# A lower bound from sets of anticommuting Pauli strings: one C–N π bond and one lone pair of cyanogen

Cyanogen (C₂N₂, SMILES N#CC#N, with its heavy atoms numbered from the left). Bond lengths in Å: C3–N4 1.15. We keep 4 electrons in 3 localized RHF/6-31G* orbitals, and freeze the other 22. Filled in the mean field: 1 = sp(N4), 2 = π(C3–N4). Empty: 3 = π*(C3–N4).

H = Σ h_pq E_pq + ½ Σ (pq|rs) (E_pq E_rs − δ_qr E_ps), where E_pq = a†_p↑ a_q↑ + a†_p↓ a_q↓. It is defined by these rounded integrals, in units of 10 millihartree, with h_pq = h_qp and (pq|rs) = (qp|rs) = (rs|pq). Any others are zero.
h11 = −236, h22 = −199, h33 = −160, h23 = 32
(11|11) = 77, (11|22) = 47, (11|33) = 51, (22|22) = 53, (22|33) = 53, (33|33) = 56
(12|12) = 4, (13|13) = 6, (23|23) = 15
(11|23) = −17, (22|23) = −3, (33|23) = −3
(12|13) = −4

Proved bounds are rounded outwards, and the gaps between them come from the printed numbers. Means, estimates and other approximate numbers below are rounded one at a time, so a list of them can miss its exact total in the last digit, and one that shows as zero may just be small. The bounds and gains that are used to compare choices come from unrounded coefficients, so a proof with rounded ones can differ from them. Choices that are combined are tuned again together, so their gains do not simply add.

The aim is to bound the lowest energy E with two up and two down electrons from below, mainly by using which terms of H anticommute.

## Pauli strings

Give each spin orbital a qubit, and write a string as its 3 up qubits, a dot and its 3 down qubits. The Jordan–Wigner mapping turns an occupation into (1 − Z)/2, and a hop a†_p a_q + a†_q a_p into (XZ…ZX + YZ…ZY)/2, running from p to q. With fixed numbers of up and down electrons, exchanging X and Y in a half that has an even number of each, as all of ours do, leaves a string's mean unchanged, and so does exchanging the two halves, in a ground state that is even or odd under reversing all spins. So we may add up the coefficients of such equivalent strings, and later use whichever of them is convenient. Then E is the mean, in that ground state, of
−410 + 104.5 ZII·III + 82 IZI·III + 38.5 IIZ·III + 21.5 ZZI·III + 22.5 ZIZ·III + 19.25 ZII·ZII + 23.5 ZII·IZI + 25.5 ZII·IIZ + 19 IZZ·III + 13.25 IZI·IZI + 26.5 IZI·IIZ + 14 IIZ·IIZ + 28 IXX·III + 13 ZXX·III + 17 IXX·ZII + 3 IXX·IZI + 3 IXX·IIZ + 4 XXI·XXI − 8 XXI·XZX + 6 XZX·XZX + 15 IXX·IXX

Each string P has P² = 1, so 1 ± P = (1 ± P)²/2 is a square. Bounding every string by itself gives E ≥ −410 − 507 = −917.

## A trial state

H is small enough to diagonalize numerically, so we use the ground state and its energy to choose a short trial state, allowing up to nine configurations and 36 determinants in all. For an upper bound, mix these configurations, where |220⟩ means a†_1↑ a†_1↓ a†_2↑ a†_2↓ acting on the vacuum, and so on:
φ1 = |220⟩
φ2 = |202⟩
φ3 = |022⟩
The determinant |220⟩ has the energy −2·236 − 2·199 + 77 + 53 + 4·47 − 2·4 = −560. By the Slater–Condon rules, the lower triangle of ⟨φi|H + 560|φj⟩ is
φ1: 0
φ2: 15, 93
φ3: 6, 4, 133
Take ψ = 20 φ1 − 3 φ2 − φ3. Then ⟨ψ|H + 560|ψ⟩ = −1046 and ⟨ψ|ψ⟩ = 410, so E ≤ −560 − 1046/410 ≤ −562.55.

## Using the numbers of electrons

A term c P wastes |c| + c ⟨P⟩, which we work out, like the later slacks and sums of squares, from unrounded means. In ψ, the strings with only Z waste about 262.4, and the others waste 92.1. But the numbers of electrons are fixed, so
M↑ = 1 + ZII·III + IZI·III + IIZ·III
is zero. So we can add ½ (M B + B M) for any B, which is the product M B without the pairs of strings that anticommute. Each string in B adds its coefficient to all its products with a single Z, so it can reduce several of them at once. We can also subtract a product (1 ± P)(1 ± P′) of commuting strings, which is a square, and wastes little if one factor nearly vanishes in ψ. We let B have a constant, each single Z and each hop with a nonzero (pq|rr), and allow every product in which P and P′ are single Z, or are ZZ that share a Z. We expect good multiples to cancel the strings whose signs are wrong for ψ, and to leave large ones with the right sign, as the next step will need those. To find the multiples, we don't use ψ, but look ahead, and tune them for a high bound together with sets of anticommuting strings of any size, with a small penalty on the products. We keep those multiples throughout, though others may suit single strings or pairs better. With multiples that were tuned numerically, together with anticommuting sets, adding
M↑ (−17 − 12.25 ZII·III − 9.25 IZI·III − 9.75 IIZ·III − 12.25 III·ZII − 13.25 III·IZI − 13.25 III·IIZ − 13 IXX·III − 15 III·IXX)
and subtracting
7(1 + ZII·III)(1 + III·ZII) + 0.75(1 − IIZ·III)(1 − III·IIZ)
leaves the constant −466 and these strings.

| string | coefficient | mean in ψ |
| --- | --- | --- |
| ZII·III | 49 | −1.00 |
| IZI·III | 42.5 | −0.96 |
| ZIZ·III | 0.5 | −0.96 |
| ZII·IZI | −2 | 0.95 |
| IXX·ZII | 2 | 0.00 |
| IXX·IZI | −12 | 0.00 |
| IXX·IIZ | −12 | 0.00 |
| XXI·XXI | 4 | 0.01 |
| XXI·XZX | −8 | 0.00 |
| XZX·XZX | 6 | −0.10 |
| IXX·IXX | 15 | −0.29 |

The products waste about 0.1. Now the strings with only Z waste about 2.2 and the others 54.1, and bounding each by itself gives E ≥ −466 − 153 = −619.

## Pairs of anticommuting strings

Two strings anticommute when the number of places at which they have different letters, neither of them I, is odd. If all the strings in A = Σ c P anticommute with each other, their cross terms cancel and A² = Σ c². So for any r ≥ √(Σ c²), r + A ≥ (r + A)²/2r ≥ 0, and the whole set costs r in place of Σ |c|. We take r to be that root, rounded up. A small term x that joins a large term z then adds only about x²/2z. So we expect a string whose mean is small to do best with a partner that is large and already has the right sign. A large string can be divided among several sets, and it is best divided in proportion to the sizes of its partners.

Searching numerically through the 41 inequivalent pairs for the best bound, and then dropping any that add little, gives these.

| set | r | slack in ψ |
| --- | --- | --- |
| 2.2 IZI·III + 2 IXX·ZII | 2.98 | 0.88 |
| 13 IZI·III − 12 IXX·IZI | 17.7 | 5.27 |
| 13 IZI·III − 12 IXX·IIZ | 17.7 | 5.27 |
| 10.9 ZII·III + 4 XXI·XXI | 11.62 | 0.83 |
| 21.8 ZII·III − 8 XXI·XZX | 23.23 | 1.54 |
| 16.3 ZII·III + 6 XZX·YZY | 17.37 | 0.56 |
| 14.3 IZI·III + 13.2 IXX·IYY | 19.47 | 1.93 |
| −2 ZII·IZI + 1.8 IXX·IYY | 2.7 | 0.27 |

That leaves, outside any set,
0.5 ZIZ·III
whose sizes add up to 0.5, with a slack of about 0.02 in ψ.
Hence E ≥ −466 − 2.98 − 17.7 − 17.7 − 11.62 − 23.23 − 17.37 − 19.47 − 2.7 − 0.5 = −579.27.

## Larger sets

The same square shows that the means of anticommuting strings obey the uncertainty relation Σ ⟨P⟩² ≤ 1. The bound above, with its best shares, would be reached if each string had the mean −c/r of its set, or ±1 outside any set. A larger set can help only if those means break the relation. Repeat the numerical search, with sets of any size. Its result includes four larger sets. The table has the three with the largest r, and for comparison four random sets, cut to their three largest strings. The last column is what each would add alone to the pairs' bound (computed, not proved).

| source | strings | means that reach the bound | their sum of squares | the same sum in ψ | gain |
| --- | --- | --- | --- | --- | --- |
| the search | ZII·III, XXI·XXI, XXI·XZX, XZX·YYI, XZX·YZY | −0.94, −0.34, 0.34, 0.34, −0.34 | 1.36 | 1.00 | 2.4 |
| the search | IZI·III, IXX·IIZ, YYI·XXI, XXI·XZX, IXX·IXX | −0.74, 0.68, −0.34, 0.34, −0.68 | 1.70 | 1.00 | 6.5 |
| the search | IZI·III, IXX·IZI, XXI·XXI, YYI·XZX, IXX·IYY | −0.74, 0.68, −0.34, 0.34, −0.68 | 1.70 | 1.00 | 6.5 |
| random | IXX·IZI, YYI·XZX, IXX·IYY | 0.68, 0.34, −0.68 | 1.04 | 0.09 | 0.0 |
| random | IXX·IIZ, XXI·XZX, IXX·IXX | 0.68, 0.34, −0.68 | 1.04 | 0.09 | 0.0 |
| random | IZI·IXX, XXI·XXI, YZY·XZX | 0.68, −0.34, −0.34 | 0.70 | 0.01 | 0.0 |
| random | IIZ·IXX, XXI·YYI, YZY·YZY | 0.68, −0.34, −0.34 | 0.70 | 0.01 | 0.0 |

In full, that search gives these sets.

| set | r | slack in ψ |
| --- | --- | --- |
| −2 ZII·IZI + 2 ZII·IXX − 0.1 XXI·YZY + 0.3 XZX·YZY | 2.85 | 0.92 |
| 49 ZII·III + 2 XXI·XXI − 2.6 XXI·XZX − 2.7 XZX·YYI + 5.7 XZX·YZY | 49.52 | 0.23 |
| 21.3 IZI·III − 12 IXX·IIZ + YYI·XXI − 1.3 XXI·XZX + 7.5 IXX·IXX | 25.63 | 3.08 |
| 21.2 IZI·III − 12 IXX·IZI + XXI·XXI − 1.3 YYI·XZX + 7.5 IXX·IYY | 25.55 | 3.10 |

That leaves, outside any set,
0.5 ZIZ·III
whose sizes add up to 0.5, with a slack of about 0.02 in ψ.
Hence E ≥ −466 − 2.85 − 49.52 − 25.63 − 25.55 − 0.5 = −570.05.

## Result

So −570.05 ≤ E ≤ −562.55 is proved for this Hamiltonian. The window is 7.50 wide (about 75 millihartree). Diagonalizing in floating point gives E ≈ −562.60, which isn't part of the proof.

# The same method for one C–N π bond and one lone pair of cyanogen with its C3–N4 bond stretched to 1.55 Å

Cyanogen (C₂N₂, SMILES N#CC#N, with its heavy atoms numbered from the left), with its C3–N4 bond stretched from 1.15 to 1.55 Å. We keep 4 electrons in 3 localized RHF/6-31G* orbitals, and freeze the other 22. Filled in the mean field: 1 = s(N4), 2 = π(C3–N4). Empty: 3 = π*(C3–N4).

H = Σ h_pq E_pq + ½ Σ (pq|rs) (E_pq E_rs − δ_qr E_ps), where E_pq = a†_p↑ a_q↑ + a†_p↓ a_q↓. It is defined by these rounded integrals, in units of 10 millihartree, with h_pq = h_qp and (pq|rs) = (qp|rs) = (rs|pq). Any others are zero.
h11 = −248, h22 = −178, h33 = −153, h23 = 36
(11|11) = 74, (11|22) = 47, (11|33) = 46, (22|22) = 46, (22|33) = 47, (33|33) = 50
(12|12) = 6, (13|13) = 6, (23|23) = 16
(11|23) = −19, (22|23) = −4
(12|13) = −6

The aim is to bound the lowest energy E with two up and two down electrons from below, mainly by using which terms of H anticommute.

## Pauli strings

Give each spin orbital a qubit, and write a string as its 3 up qubits, a dot and its 3 down qubits. With fixed numbers of up and down electrons, exchanging X and Y in a half that has an even number of each, as all of ours do, leaves a string's mean unchanged, and so does exchanging the two halves, in a ground state that is even or odd under reversing all spins. So we may add up the coefficients of such equivalent strings, and later use whichever of them is convenient. Then E is the mean, in that ground state, of
−410.5 + 124 ZII·III + 72 IZI·III + 46 IIZ·III + 20.5 ZZI·III + 20 ZIZ·III + 18.5 ZII·ZII + 23.5 ZII·IZI + 23 ZII·IIZ + 15.5 IZZ·III + 11.5 IZI·IZI + 23.5 IZI·IIZ + 12.5 IIZ·IIZ + 36 IXX·III + 13 ZXX·III + 19 IXX·ZII + 4 IXX·IZI + 6 XXI·XXI − 12 XXI·XZX + 6 XZX·XZX + 16 IXX·IXX

Bounding every string by itself gives E ≥ −410.5 − 522.5 = −933.

## A trial state

H is small enough to diagonalize numerically, so we use the ground state and its energy to choose a short trial state, allowing up to nine configurations and 36 determinants in all. For an upper bound, mix these configurations, where |220⟩ means a†_1↑ a†_1↓ a†_2↑ a†_2↓ acting on the vacuum, and so on:
φ1 = |220⟩
φ2 = |202⟩
The determinant |220⟩ has the energy −2·248 − 2·178 + 74 + 46 + 4·47 − 2·6 = −556. By the Slater–Condon rules, the lower triangle of ⟨φi|H + 556|φj⟩ is
φ1: 0
φ2: 16, 50
Take ψ = 10 φ1 − 3 φ2. Then ⟨ψ|H + 556|ψ⟩ = −510 and ⟨ψ|ψ⟩ = 109, so E ≤ −556 − 510/109 ≤ −560.67.

## Using the numbers of electrons

A term c P wastes |c| + c ⟨P⟩, which we work out, like the later slacks and sums of squares, from unrounded means. In ψ, the strings with only Z waste about 269.1, and the others waste 103.2. But the numbers of electrons are fixed, so
M↑ = 1 + ZII·III + IZI·III + IIZ·III
is zero. So we can add ½ (M B + B M) for any B, which is the product M B without the pairs of strings that anticommute. With multiples that were tuned numerically, together with anticommuting sets, adding
M↑ (−33.75 − 8.25 ZII·III − 12.25 IZI·III − 2.25 IIZ·III − 12 III·ZII − 11.5 III·IZI − 11 III·IIZ − 13 IXX·III − 18 III·IXX)
and subtracting
6.5(1 + ZII·III)(1 + III·ZII) + 0.5(1 − IIZ·III)(1 − III·IIZ) + (1 + IZZ·III)(1 + IZI·IIZ)
leaves the constant −475 and these strings.

| string | coefficient | mean in ψ |
| --- | --- | --- |
| ZII·III | 57 | −1.00 |
| IZI·III | 14.5 | −0.83 |
| ZIZ·III | 9.5 | −0.83 |
| IXX·III | 5 | 0.00 |
| IXX·ZII | 1 | 0.00 |
| IXX·IZI | −14 | 0.00 |
| IXX·IIZ | −18 | 0.00 |
| XXI·XXI | 6 | 0.00 |
| XXI·XZX | −12 | 0.00 |
| XZX·XZX | 6 | 0.00 |
| IXX·IXX | 16 | −0.55 |

The products waste about 0.2. Now the strings with only Z waste about 4.0 and the others 69.2, and bounding each by itself gives E ≥ −475 − 159 = −634.

## Pairs of anticommuting strings

Searching numerically through the 42 inequivalent pairs for the best bound, and then dropping any that add little, gives these.

| set | r | slack in ψ |
| --- | --- | --- |
| 6.3 ZIZ·III + 5 IXX·III | 8.05 | 2.79 |
| 14.5 IZI·III − 11.5 IXX·IZI | 18.51 | 6.40 |
| 3.2 ZIZ·III − 2.5 IXX·IZI | 4.07 | 1.40 |
| 14.3 ZII·III + 6 XXI·XXI | 15.51 | 1.21 |
| 28.4 ZII·III − 12 XXI·XZX | 30.84 | 2.44 |
| 14.3 ZII·III + 6 XZX·YZY | 15.51 | 1.21 |
| −18 IXX·IIZ + 16 IXX·IXX | 24.09 | 15.28 |

That leaves, outside any set,
IXX·ZII
whose sizes add up to 1, with a slack of about 1.00 in ψ.
Hence E ≥ −475 − 8.05 − 18.51 − 4.07 − 15.51 − 30.84 − 15.51 − 24.09 − 1 = −592.58.

## Larger sets

Repeat the numerical search, with sets of any size. Its result includes four larger sets. The table has the three with the largest r, and for comparison four random sets, cut to their three largest strings. The last column is what each would add alone to the pairs' bound (computed, not proved).

| source | strings | means that reach the bound | their sum of squares | the same sum in ψ | gain |
| --- | --- | --- | --- | --- | --- |
| the search | ZII·III, XXI·XXI, XXI·XZX, XZX·YYI, XZX·YZY | −0.92, −0.39, 0.39, 0.39, −0.39 | 1.45 | 1.00 | 3.6 |
| the search | IZI·III, IXX·IIZ, YYI·XXI, XXI·XZX, IXX·IXX | −0.78, 0.75, −0.39, 0.39, −0.66 | 1.92 | 1.00 | 7.7 |
| the search | ZIZ·III, IXX·IZI, XXI·XXI, YYI·XZX, IXX·IYY | −0.78, 0.62, −0.39, 0.39, −0.66 | 1.74 | 1.00 | 2.3 |
| random | IZI·III, IXX·IZI, IXX·IYY | −0.78, 0.62, −0.66 | 1.44 | 1.00 | 2.7 |
| random | IZI·III, XXI·XXI, XXI·XZX | −0.78, −0.39, 0.39 | 0.92 | 0.70 | 0.0 |
| random | ZIZ·III, XXI·XXI, XXI·XZX | −0.78, −0.39, 0.39 | 0.92 | 0.70 | 0.0 |
| random | IZI·IXX, YYI·YZY, XZX·YYI | 0.62, 0.39, 0.39 | 0.69 | 0.00 | 0.0 |

In full, that search gives these sets.

| set | r | slack in ψ |
| --- | --- | --- |
| 5 IXX·III − 4.1 IIZ·IXX + 0.4 YYI·YYI + 0.6 XZX·YZY | 6.51 | 6.51 |
| 57 ZII·III + 3.2 XXI·XXI − 4.4 XXI·XZX − 4.5 XZX·YYI + 5.4 XZX·YZY | 57.69 | 0.69 |
| 14.5 IZI·III − 13.9 IXX·IIZ + 1.3 YYI·XXI − 1.7 XXI·XZX + 8.7 IXX·IXX | 22 | 5.11 |
| 9.5 ZIZ·III − 14 IXX·IZI + 1.1 XXI·XXI − 1.4 YYI·XZX + 7.3 IXX·IYY | 18.52 | 6.57 |

That leaves, outside any set,
IXX·ZII
whose sizes add up to 1, with a slack of about 1.00 in ψ.
Hence E ≥ −475 − 6.51 − 57.69 − 22 − 18.52 − 1 = −580.72.

## Result

So −580.72 ≤ E ≤ −560.67 is proved for this Hamiltonian. The window is 20.05 wide (about 201 millihartree). Diagonalizing in floating point gives E ≈ −560.87, which isn't part of the proof.

# The same method for one C–N π bond and one lone pair of cyanogen with its C3–N4 bond stretched to 2.20 Å

Cyanogen (C₂N₂, SMILES N#CC#N, with its heavy atoms numbered from the left), with its C3–N4 bond stretched from 1.15 to 2.20 Å. We keep 4 electrons in 3 localized RHF/6-31G* orbitals, and freeze the other 22. Filled in the mean field: 1 = s(N4), 2 = π(C3–N4). Empty: 3 = π*(C3–N4).

H = Σ h_pq E_pq + ½ Σ (pq|rs) (E_pq E_rs − δ_qr E_ps), where E_pq = a†_p↑ a_q↑ + a†_p↓ a_q↓. It is defined by these rounded integrals, in units of 10 millihartree, with h_pq = h_qp and (pq|rs) = (qp|rs) = (rs|pq). Any others are zero.
h11 = −259, h22 = −183, h33 = −115, h23 = 40
(11|11) = 69, (11|22) = 55, (11|33) = 32, (22|22) = 49, (22|33) = 35, (33|33) = 50
(12|12) = 10, (13|13) = 3, (23|23) = 12
(11|23) = −17, (22|23) = −11, (33|23) = 7
(12|13) = −5

The aim is to bound the lowest energy E with two up and two down electrons from below, mainly by using which terms of H anticommute.

## Pauli strings

Give each spin orbital a qubit, and write a string as its 3 up qubits, a dot and its 3 down qubits. With fixed numbers of up and down electrons, exchanging X and Y in a half that has an even number of each, as all of ours do, leaves a string's mean unchanged, and so does exchanging the two halves, in a ground state that is even or odd under reversing all spins. So we may add up the coefficients of such equivalent strings, and later use whichever of them is convenient. Then E is the mean, in that ground state, of
−405.5 + 144 ZII·III + 79.5 IZI·III + 30.5 IIZ·III + 22.5 ZZI·III + 14.5 ZIZ·III + 17.25 ZII·ZII + 27.5 ZII·IZI + 16 ZII·IIZ + 11.5 IZZ·III + 12.25 IZI·IZI + 17.5 IZI·IIZ + 12.5 IIZ·IIZ + 47 IXX·III + 12 ZXX·III + 17 IXX·ZII + 11 IXX·IZI − 7 IXX·IIZ + 10 XXI·XXI − 10 XXI·XZX + 3 XZX·XZX + 12 IXX·IXX

Bounding every string by itself gives E ≥ −405.5 − 534.5 = −940.

## A trial state

H is small enough to diagonalize numerically, so we use the ground state and its energy to choose a short trial state, allowing up to nine configurations and 36 determinants in all. For an upper bound, mix these configurations, where |2↑↓⟩ means a†_1↑ a†_1↓ a†_2↑ a†_3↓ acting on the vacuum, and so on:
φ1 = |220⟩
φ2 = |202⟩
φ3 = |2↑↓⟩ − |2↓↑⟩
The determinant |220⟩ has the energy −2·259 − 2·183 + 69 + 49 + 4·55 − 2·10 = −566. By the Slater–Condon rules, the lower triangle of ⟨φi|H + 566|φj⟩ is
φ1: 0
φ2: 12, 59
φ3: 0, 36, 54
Take ψ = 10 φ1 − 3 φ2 + 2 φ3. Then ⟨ψ|H + 566|ψ⟩ = −405 and ⟨ψ|ψ⟩ = 117, so E ≤ −566 − 405/117 ≤ −569.46.

## Using the numbers of electrons

A term c P wastes |c| + c ⟨P⟩, which we work out, like the later slacks and sums of squares, from unrounded means. In ψ, the strings with only Z waste about 250.6, and the others waste 120.0. But the numbers of electrons are fixed, so
M↑ = 1 + ZII·III + IZI·III + IIZ·III
is zero. So we can add ½ (M B + B M) for any B, which is the product M B without the pairs of strings that anticommute. With multiples that were tuned numerically, together with anticommuting sets, adding
M↑ (−47 − 14.25 ZII·III − 8.25 IZI·III − 0.25 IIZ·III − 15.25 III·ZII − 12.25 III·IZI − 0.75 III·IIZ − 12 IXX·III − 17 III·IXX)
and subtracting
2(1 + ZII·III)(1 + III·ZII) + 8.75(1 − IIZ·III)(1 − III·IIZ) + 3(1 + IZZ·III)(1 + IZI·IIZ)
leaves the constant −489 and these strings.

| string | coefficient | mean in ψ |
| --- | --- | --- |
| ZII·III | 63.5 | −1.00 |
| IZI·III | 12 | −0.78 |
| IZI·IIZ | 1.5 | −0.86 |
| IXX·III | 18 | 0.24 |
| IXX·IZI | −6 | −0.44 |
| IXX·IIZ | −24 | 0.44 |
| XXI·XXI | 10 | 0.00 |
| XXI·XZX | −10 | 0.00 |
| XZX·XZX | 3 | 0.00 |
| IXX·IXX | 12 | −0.44 |

The products waste about 2.7. Now the strings with only Z waste about 2.9 and the others 74.0, and bounding each by itself gives E ≥ −489 − 160 = −649.

## Pairs of anticommuting strings

Searching numerically through the 34 inequivalent pairs for the best bound, and then dropping any that add little, gives these.

| set | r | slack in ψ |
| --- | --- | --- |
| 6 IZI·III + 6 IXX·III | 8.49 | 5.26 |
| 6 IZI·III − 6 IXX·IIZ | 8.49 | 1.16 |
| 6 IXX·III − 6 IZI·IXX | 8.49 | 12.59 |
| 6 IXX·III − 6 IIZ·IXX | 8.49 | 7.26 |
| 27.6 ZII·III + 10 XXI·XXI | 29.36 | 1.76 |
| 27.6 ZII·III − 10 XXI·XZX | 29.36 | 1.76 |
| 8.3 ZII·III + 3 XZX·YZY | 8.83 | 0.53 |
| −12 IXX·IIZ + 12 IXX·IXX | 16.98 | 6.31 |

That leaves, outside any set,
1.5 IZI·IIZ
whose sizes add up to 1.5, with a slack of about 0.21 in ψ.
Hence E ≥ −489 − 8.49 − 8.49 − 8.49 − 8.49 − 29.36 − 29.36 − 8.83 − 16.98 − 1.5 = −608.99.

## Larger sets

Repeat the numerical search, with sets of any size. Its result includes four larger sets. The table has the three with the largest r, and for comparison four random sets, cut to their three largest strings. The last column is what each would add alone to the pairs' bound (computed, not proved).

| source | strings | means that reach the bound | their sum of squares | the same sum in ψ | gain |
| --- | --- | --- | --- | --- | --- |
| the search | ZII·III, XXI·XXI, XXI·XZX, XZX·YYI, XZX·YZY | −0.94, −0.34, 0.34, 0.34, −0.34 | 1.35 | 1.00 | 2.8 |
| the search | IZI·IIZ, IXX·III, IIZ·IXX, YYI·YYI, XZX·YZY | −1.00, −0.71, 0.71, −0.34, −0.34 | 2.23 | 1.00 | 2.3 |
| the search | IZI·III, IXX·IIZ, YYI·XXI, XXI·XZX, IXX·IXX | −0.71, 0.71, −0.34, 0.34, −0.71 | 1.73 | 1.00 | 6.5 |
| random | IZI·III, XXI·XXI, IXX·IYY | −0.71, −0.34, −0.71 | 1.12 | 0.80 | 0.5 |
| random | IXX·III, IZI·IXX, YYI·XXI | −0.71, 0.71, −0.34 | 1.12 | 0.25 | 0.5 |
| random | IXX·III, YYI·YZY, XZX·YYI | −0.71, 0.34, 0.34 | 0.73 | 0.06 | 0.0 |
| random | IXX·IZI, YZY·XXI, IXX·IYY | 0.71, 0.34, −0.71 | 1.12 | 0.40 | 0.5 |

In full, that search gives these sets.

| set | r | slack in ψ |
| --- | --- | --- |
| 1.5 IZI·IIZ + 18 IXX·III − 15.4 IIZ·IXX + 2.2 YYI·YYI + 0.8 XZX·YZY | 23.86 | 20.03 |
| 63.5 ZII·III + 5.8 XXI·XXI − 4.3 XXI·XZX − 4.2 XZX·YYI + 2.2 XZX·YZY | 64.09 | 0.59 |
| 7.1 IZI·III − 8.6 IXX·IIZ + 1.2 YYI·XXI − 0.9 XXI·XZX + 7.1 IXX·IXX | 13.31 | 0.81 |
| 4.9 IZI·III − 6 IXX·IZI + 0.8 XXI·XXI − 0.6 YYI·XZX + 4.9 IXX·IYY | 9.23 | 5.91 |

Hence E ≥ −489 − 23.86 − 64.09 − 13.31 − 9.23 = −599.49.

## Result

So −599.49 ≤ E ≤ −569.46 is proved for this Hamiltonian. The window is 30.03 wide (about 300 millihartree). Diagonalizing in floating point gives E ≈ −569.51, which isn't part of the proof.

# The same method for the π electrons of Si₃⁻ as a chain with spacing 2.30 Å and an angle of 110°

Si₃⁻, as a chain with spacing 2.30 Å and an angle of 110°. We keep 3 electrons in 3 atom-centred combinations of ROHF/6-31G* orbitals of the doublet, and freeze the other 40. They are 1 = p(Si1), 2 = p(Si2), 3 = p(Si3). Only the Coulomb integrals (pp|qq) are kept, and the mean field of the others is included in h.

H = Σ h_pq E_pq + ½ Σ (pq|rs) (E_pq E_rs − δ_qr E_ps), where E_pq = a†_p↑ a_q↑ + a†_p↓ a_q↓. It is defined by these rounded integrals, in units of 5 millihartree, with h_pq = h_qp and (pq|rs) = (qp|rs) = (rs|pq). Any others are zero.
h11 = −87, h22 = −91, h33 = −87, h12 = −13, h13 = 2, h23 = −13
(11|11) = 70, (11|22) = 40, (11|33) = 26, (22|22) = 74, (22|33) = 40, (33|33) = 70

The aim is to bound the lowest energy E with two up and one down electron from below, mainly by using which terms of H anticommute.

## Pauli strings

Give each spin orbital a qubit, and write a string as its 3 up qubits, a dot and its 3 down qubits. With fixed numbers of up and down electrons, exchanging X and Y in a half that has an even number of each, as all of ours do, leaves a string's mean unchanged. So we may add up the coefficients of such equivalent strings, and later use whichever of them is convenient. Then E is the mean, in the ground state, of
−105.5 − 7 ZII·III − 13 IZI·III − 7 IIZ·III − 7 III·ZII − 13 III·IZI − 7 III·IIZ + 10 ZZI·III + 6.5 ZIZ·III + 17.5 ZII·ZII + 10 ZII·IZI + 6.5 ZII·IIZ + 10 IZZ·III + 10 IZI·ZII + 18.5 IZI·IZI + 10 IZI·IIZ + 6.5 IIZ·ZII + 10 IIZ·IZI + 17.5 IIZ·IIZ + 10 III·ZZI + 6.5 III·ZIZ + 10 III·IZZ − 13 XXI·III + 2 XZX·III − 13 IXX·III − 13 III·XXI + 2 III·XZX − 13 III·IXX

Bounding every string by itself gives E ≥ −105.5 − 269.5 = −375.

## A trial state

H is small enough to diagonalize numerically, so we use the ground state and its energy to choose a short trial state, allowing up to nine configurations and 36 determinants in all. For an upper bound, mix these configurations, where |↑02⟩ means a†_1↑ a†_3↑ a†_3↓ acting on the vacuum, and so on:
φ1 = |↑↑↓⟩ − 2|↑↓↑⟩ + |↓↑↑⟩
φ2 = |20↑⟩ − |↑02⟩
φ3 = |↑20⟩ − |02↑⟩
φ4 = |2↑0⟩ − |0↑2⟩
The determinant |↑↑↓⟩ has the energy −87 − 91 − 87 + 40 + 26 + 40 = −159. By the Slater–Condon rules, the lower triangle of ⟨φi|H + 159|φj⟩ is
φ1: 0
φ2: 78, 44
φ3: −78, 0, 84
φ4: 0, −26, 26, 88
Take ψ = 10 φ1 − 10 φ2 + 7 φ3 − 3 φ4. Then ⟨ψ|H + 159|ψ⟩ = −19864 and ⟨ψ|ψ⟩ = 916, so E ≤ −159 − 19864/916 ≤ −180.68.

## Using the numbers of electrons

A term c P wastes |c| + c ⟨P⟩, which we work out, like the later slacks and sums of squares, from unrounded means. In ψ, the strings with only Z waste about 169.9, because they can't all take their best signs at once, and the others waste 24.4. But the numbers of electrons are fixed, so
M↑ = 1 + ZII·III + IZI·III + IIZ·III
M↓ = −1 + III·ZII + III·IZI + III·IIZ
are zero. So we can add ½ (M B + B M) for any B, which is the product M B without the pairs of strings that anticommute. With multiples that were tuned numerically, together with anticommuting sets, adding
M↑ (3.75 − 6.5 ZII·III − 3.5 IZI·III − 6.5 IIZ·III − 0.25 III·IZI) + M↓ (4.25 − 9.75 ZII·III − 10 IZI·III − 9.75 IIZ·III − 2.75 III·ZII − 7.25 III·IZI − 2.75 III·IIZ)
and subtracting
0.75(1 − IZI·III)(1 − III·IZI) + 3.25(1 − ZIZ·III)(1 + ZII·ZII) + 3.25(1 − ZIZ·III)(1 − ZII·IIZ)
leaves the constant −142.5 and these strings.

| string | coefficient | mean in ψ |
| --- | --- | --- |
| IZI·III | −2 | 0.31 |
| III·IZI | −1 | −0.09 |
| ZII·ZII | 4.5 | −0.64 |
| IZI·IZI | 7.5 | −0.35 |
| IIZ·IIZ | 4.5 | −0.64 |
| III·ZIZ | 1 | 0.09 |
| XXI·III | −13 | 0.59 |
| XZX·III | 2 | −0.24 |
| IXX·III | −13 | 0.59 |
| III·XXI | −13 | 0.64 |
| III·XZX | 2 | 0.35 |
| III·IXX | −13 | 0.64 |

The products waste about 2.2. Now the strings with only Z waste about 11.7 and the others 24.4, and bounding each by itself gives E ≥ −142.5 − 76.5 = −219.

## Pairs of anticommuting strings

Searching numerically through the 24 inequivalent pairs for the best bound, and then dropping any that add little, gives these.

| set | r | slack in ψ |
| --- | --- | --- |
| −2 XXI·III + 2 XZX·III | 2.83 | 1.17 |
| −2 IZI·III − 2 IYY·III | 2.83 | 1.03 |
| −11 XXI·III − 11 IYY·III | 15.56 | 2.59 |
| 2.5 ZII·ZII − 2.5 III·XXI | 3.54 | 0.36 |
| 5.3 IZI·IZI − 5.3 III·XXI | 7.5 | 2.28 |
| 2 ZII·ZII + 2 III·XZX | 2.83 | 2.26 |
| 4.5 IIZ·IIZ − 4.5 III·IXX | 6.37 | 0.65 |
| 2.2 IZI·IZI − 2.2 III·IYY | 3.12 | 0.95 |
| III·ZIZ − III·IYY | 1.42 | 0.87 |
| −5.2 III·XXI − 5.3 III·IYY | 7.43 | 0.76 |

That leaves, outside any set,
−III·IZI
whose sizes add up to 1, with a slack of about 1.09 in ψ.
Hence E ≥ −142.5 − 2.83 − 2.83 − 15.56 − 3.54 − 7.5 − 2.83 − 6.37 − 3.12 − 1.42 − 7.43 − 1 = −196.93.

## Larger sets

Repeat the numerical search, with sets of any size. Its result includes eight larger sets. The table has the three with the largest r, and for comparison four random sets, cut to their three largest strings. The last column is what each would add alone to the pairs' bound (computed, not proved).

| source | strings | means that reach the bound | their sum of squares | the same sum in ψ | gain |
| --- | --- | --- | --- | --- | --- |
| the search | IZI·IZI, XXI·III, IYY·III | −0.71, 0.71, 0.71 | 1.50 | 0.82 | 3.5 |
| the search | IZI·IZI, III·XXI, III·IYY | −0.71, 0.71, 0.71 | 1.50 | 0.93 | 3.3 |
| the search | ZII·ZII, III·XXI, III·XZX | −0.71, 0.71, −0.71 | 1.50 | 0.93 | 1.1 |
| random | III·IZI, III·XXI, III·IYY | 1.00, 0.71, 0.71 | 2.00 | 0.82 | 0.9 |
| random | ZII·ZII, XXI·III, XZX·III | −0.71, 0.71, −0.71 | 1.50 | 0.81 | 0.9 |
| random | IIZ·IIZ, XZX·III, IXX·III | −0.71, −0.71, 0.71 | 1.50 | 0.81 | 0.6 |
| random | IIZ·IIZ, III·XZX, III·IXX | −0.71, −0.71, 0.71 | 1.50 | 0.93 | 1.1 |

In full, that search gives these sets.

| set | r | slack in ψ |
| --- | --- | --- |
| 2.8 IIZ·IIZ + 2 XZX·III − 2.5 IXX·III | 4.26 | 0.53 |
| −2 IZI·III − 4.2 XXI·III − 3.4 IYY·III | 5.77 | 0.67 |
| 4.1 IZI·IZI − 8.8 XXI·III − 7.1 IYY·III | 12.03 | 1.22 |
| 4.5 ZII·ZII − 3.6 III·XXI + 1.4 III·XZX | 5.94 | 1.28 |
| 1.7 IIZ·IIZ + 0.6 III·XZX − 1.9 III·IXX | 2.62 | 0.54 |
| −III·IZI − 1.8 III·XXI − 2.1 III·IYY | 2.95 | 0.56 |
| 3.4 IZI·IZI − 5.8 III·XXI − 6.9 III·IYY | 9.64 | 0.38 |
| III·ZIZ − 1.8 III·XXI − 2.1 III·IYY | 2.95 | 0.56 |

Hence E ≥ −142.5 − 4.26 − 5.77 − 12.03 − 5.94 − 2.62 − 2.95 − 9.64 − 2.95 = −188.66.

## Result

So −188.66 ≤ E ≤ −180.68 is proved for this Hamiltonian. The window is 7.98 wide (about 40 millihartree). Diagonalizing in floating point gives E ≈ −180.71, which isn't part of the proof.